The scattering length of the tail 1/r⁸ + 1/r¹⁰ outside a hard core in the s wave, bounded by its Born series

In the continuum in three dimensions, H = −∇² + g v(r) (ħ = 1, mass ½), with v(r) = 1/r⁸ + 1/r¹⁰ outside a hard core at r = 1, where the wavefunction vanishes. At zero energy and ℓ = 0 the radial function R approaches 1 − a/r. How tightly do N Born terms confine a at g = 120 and g = −36, and what changes with ℓ = 1?

Bounds are rounded outwards (lower ones down, upper ones up), as is the limit on the eigenvalues x, but coefficients in formulas go to the nearest. Percentages, except shares of μ, come from the printed numbers.

Expand r R = Σ(−g)ⁿfₙ from the free solution f₀ = r − 1. Later orders are bounded and solve −fₙ₊₁″ = v fₙ with fₙ₊₁(1) = 0. Then a = 1 + m₀g − m₁g² + m₂g³ − …, with mₙ = fₙ₊₁(∞).

v f₀ = 1/r⁷ − 1/r⁸ + 1/r⁹ − 1/r¹⁰
f₁ = 17/1260 − 1/(30r⁵) + 1/(42r⁶) − 1/(56r⁷) + 1/(72r⁸)
m₀ = 17/1260 ≈ 0.01349206
m₁ = 437873/1543782240, m₂ ≈ 6.879166×10⁻⁶, m₃ ≈ 1.703557×10⁻⁷, m₄ ≈ 4.235143×10⁻⁹, m₅ ≈ 1.053709×10⁻¹⁰, m₆ ≈ 2.622071×10⁻¹²

These are moments of a positive measure μ on the eigenvalues x of the Birman–Schwinger kernel K = √v (−∇²)⁻¹ √v, and a − 1 = ∫ g dμ/(1 + gx). Here Tr K = 19/504 ≈ 0.037698 and Tr K² = 22973/35085960 ≈ 0.00065476, which exceeds each x², so 0 < x < 1/39. For g > −39, Jensen's inequality for dμ shows that 1 + (17g/1260)/(1 + 0.0210225g) is below a for repulsion and above it for attraction. For x dμ it gives a ≤ 1 + 17g/1260 − 0.000283637g²/(1 + 0.0242535g). For (1 − 39x)dμ, whose mean is (m₁ − 39m₂)/(m₀ − 39m₁) ≈ 0.00631585, it gives a ≥ 1 + 0.00322449g/(1 + 0.00631585g) + 0.0102676g/(1 + g/39). With m₀m₂ − m₁² ≈ 1.2364×10⁻⁸, m₀m₃ − m₁m₂ ≈ 3.4727×10⁻¹⁰ and m₁m₃ − m₂² ≈ 9.9618×10⁻¹³, the two-point Gauss rule sharpens the first formula to 1 + (17g/1260 + 0.0000953008g²)/(1 + 0.0280859g + 0.0000805683g²). Decimals are shown rounded, while these formulas, the Born sums and the bounds use unrounded ones. The tables use such rules for N moments, fixing nodes at the ends of the range as needed (Radau, Lobatto), and gaps are relative to a − 1 as found by direct integration.

At g = 120 the series diverges, its radius being below m₀/m₁ ≈ 47.57:
N | Born sum | lower | upper | gap
1 | 2.619 | 1.397 | 2.62 | 225%
2 | −1.465 | 1.459 | 1.618 | 29%
3 | 10.42 | 1.522 | 1.575 | 9.7%
4 | −24.90 | 1.5408 | 1.559 | 3.3%
5 | 80.48 | 1.5418 | 1.54438 | 0.47%
6 | −234.2 | 1.543884 | 1.54424 | 0.065%
7 | 705.4 | 1.543894 | 1.5439199 | 0.0048%
Direct integration (uncertified) gives 1.5439171, so the upper bound has 83% of the slack at N = 4.

At g = −36 the sector has no bound state, since 36 < 39:
N | Born sum | lower | upper | gap
1 | 0.5143 | −5.32 | 0.52 | 149%
2 | 0.1467 | −4.27 | −0.99 | 84%
3 | −0.1743 | −3.96 | −2.38 | 40%
4 | −0.4604 | −3.74 | −2.881 | 22%
5 | −0.7165 | −3.19 | −2.9168 | 7.0%
6 | −0.9458 | −2.944 | −2.919029 | 0.64%
7 | −1.151 | −2.91986 | −2.9190954 | 0.020%
Direct integration (uncertified) gives −2.9190976, so the four-term sum misses by 63% and the Gauss rule by 0.97%.

With ℓ = 1, R approaches r − a/r², r²R = Σ(−g)ⁿfₙ, f₀ = r³ − 1 and −fₙ₊₁″ + 2fₙ₊₁′/r = v fₙ with fₙ₊₁(1) = 0:
v f₀ = 1/r⁵ + 1/r⁷ − 1/r⁸ − 1/r¹⁰
f₁ = 301/5940 − 1/(18r³) − 1/(40r⁵) + 1/(54r⁶) + 1/(88r⁸)
m₀ = 301/5940 ≈ 0.05067340
m₁ ≈ 0.0006223631, m₂ ≈ 0.00001073910, m₃ ≈ 1.940485×10⁻⁷
Now Tr K = 71/2376 ≈ 0.029882 and Tr K² ≈ 0.00036131, so 0 < x < 1/52. For g > −52, 1 + 0.0223723g/(1 + 0.00349144g) + 0.0283011g/(1 + g/52) ≤ a ≤ 1 + 301g/5940 − 0.000622363g²/(1 + 0.0172554g). At g = 120 that is 3.91 ≤ a ≤ 4.17, around the integrated 4.031, a gap of 8.6% instead of 9.7%. The Gauss rule 1 + (301g/5940 + 0.000395131g²)/(1 + 0.0200794g + 0.0000346851g²) gives a ≥ 4.011. Numerically, the largest x is 1/54.67 instead of 1/40.18, and its share of μ 62% instead of 82%.